The mixture A₂₀B₆ in a one-dimensional trap, with contact forces

20 bosons A of mass 2 and six bosons B of mass 3 move in ℝ, each with p²/2m + ½mx² (ħ = ω = 1). A pair at distance r has V = 0.1δ(r) for AA, V = 0.2δ(r) for AB and V = 0.2δ(r) for BB. E is the ground-state energy.

Bounds, including those on the pairs' levels, are rounded outwards (lower ones down, upper ones up). The gap and its percentage come from the printed numbers.

The total mass is 40 + 18 = 58. Post's identity makes H − 1/2 a sum of pair terms ½wp² + ½kr² + V, with k = mm′/58 and w = (m + m′)²/(58mm′). For gδ(r) the lowest level is η√(wk), where 2Γ(¾ − η/2)/Γ(¼ − η/2) = −γ and γ = g/(w³k)^¼.
pair | number | k | w | √(wk) | γ | η | level ≥
AA | 190 | 2/29 | 2/29 | 0.06897 | 1.450 | 0.9944 | 0.0685
AB | 120 | 3/29 | 25/348 | 0.08621 | 2.5414 | 1.1476 | 0.0989
BB | 15 | 9/58 | 2/29 | 0.10345 | 2.3678 | 1.12921 | 0.1168
So E ≥ 0.5 + 190 × 0.0685 + 120 × 0.0989 + 15 × 0.1168 = 27.1350.

The internal kinetic energy of A₂₀ and B₆ can be reshared, since any normalized mix of pᵢ − P/N, pⱼ − P′/N′ and two species' relative momentum is conjugate to r, with P and P′ their total momenta. A share s from N bosons of total mass M gives like pairs w = 4s/M, and n unlike pairs √w = Σ√(s(N − 1)²/Mn) + √((M + M′)²/58MM′n). A gives 0.61 (was 20/29) to AA and 0.39 (was 9/29) to AB; B gives 0.68 (was 20/29) to AB and 0.32 (was 9/29) to BB (20 ms to optimize).
pair | w, rounded down | √(wk) | γ | η | level ≥
AA | 0.61 × 1/10 ≥ 0.061000 | 0.06486 | 1.590 | 1.0202 | 0.0661
AB | [√(0.39 × 361/4800) + √(0.68 × 5/432) + √(29/43200)]² ≥ 0.081732 | 0.09195 | 2.307 | 1.1224 | 0.1032
BB | 0.32 × 2/9 ≥ 0.071111 | 0.1050 | 2.314 | 1.1232 | 0.1179
Now E ≥ 0.5 + 190 × 0.0661 + 120 × 0.1032 + 15 × 0.1179 = 27.2115.

From above take exp(−½Σar²), with a = 0.043 for AA, 0.034 for AB and 0.091 for BB. A pair has ⟨r²⟩ = (1/2)R and ⟨δ⟩ = 1/√(πR), where R is its resistance in a network of conductances a. Modes within A have stiffness 20 × 0.043 + 6 × 0.034 = 1.064 and within B have stiffness 20 × 0.034 + 6 × 0.091 = 1.226. Energies are rounded up.
pair | R | (1/4)a(1/m + 1/m′) | (1/4)kR | ⟨V⟩ | all such pairs
AA | 2/1.064 ≈ 1.880 | 0.0108 | 0.0325 | 0.0412 | 16.0550
AB | (19/20)/1.064 + (5/6)/1.226 + 1/4.080 ≈ 1.818 | 0.0071 | 0.0471 | 0.0837 | 16.5480
BB | 2/1.226 ≈ 1.631 | 0.0152 | 0.0633 | 0.0884 | 2.5035
With the centre of mass, E ≤ 35.6065.

So 27.2115 ≤ E ≤ 35.6065. The gap 8.3950 is 44% of the trial state's Σ|⟨V⟩| = 19.2, and resharing gained little. Gaussians of the unrounded widths overshoot the reshared levels by totals of 2.9855 for AA, 4.6609 for AB and 0.6705 for BB, leaving 0.0781 for the trial state's extra kinetic energy and rounding.

Changing only AB gives:
V for AB | A's share to AB | Post | reshared | upper
−0.2δ(r) | 0.797 | −17.757 | −5.579 | 10.408
0.1δ(r) | 0.3 | 25.167 | 25.191 | 30.274
0.4δ(r) | 0.49 | 28.695 | 29.115 | 44.653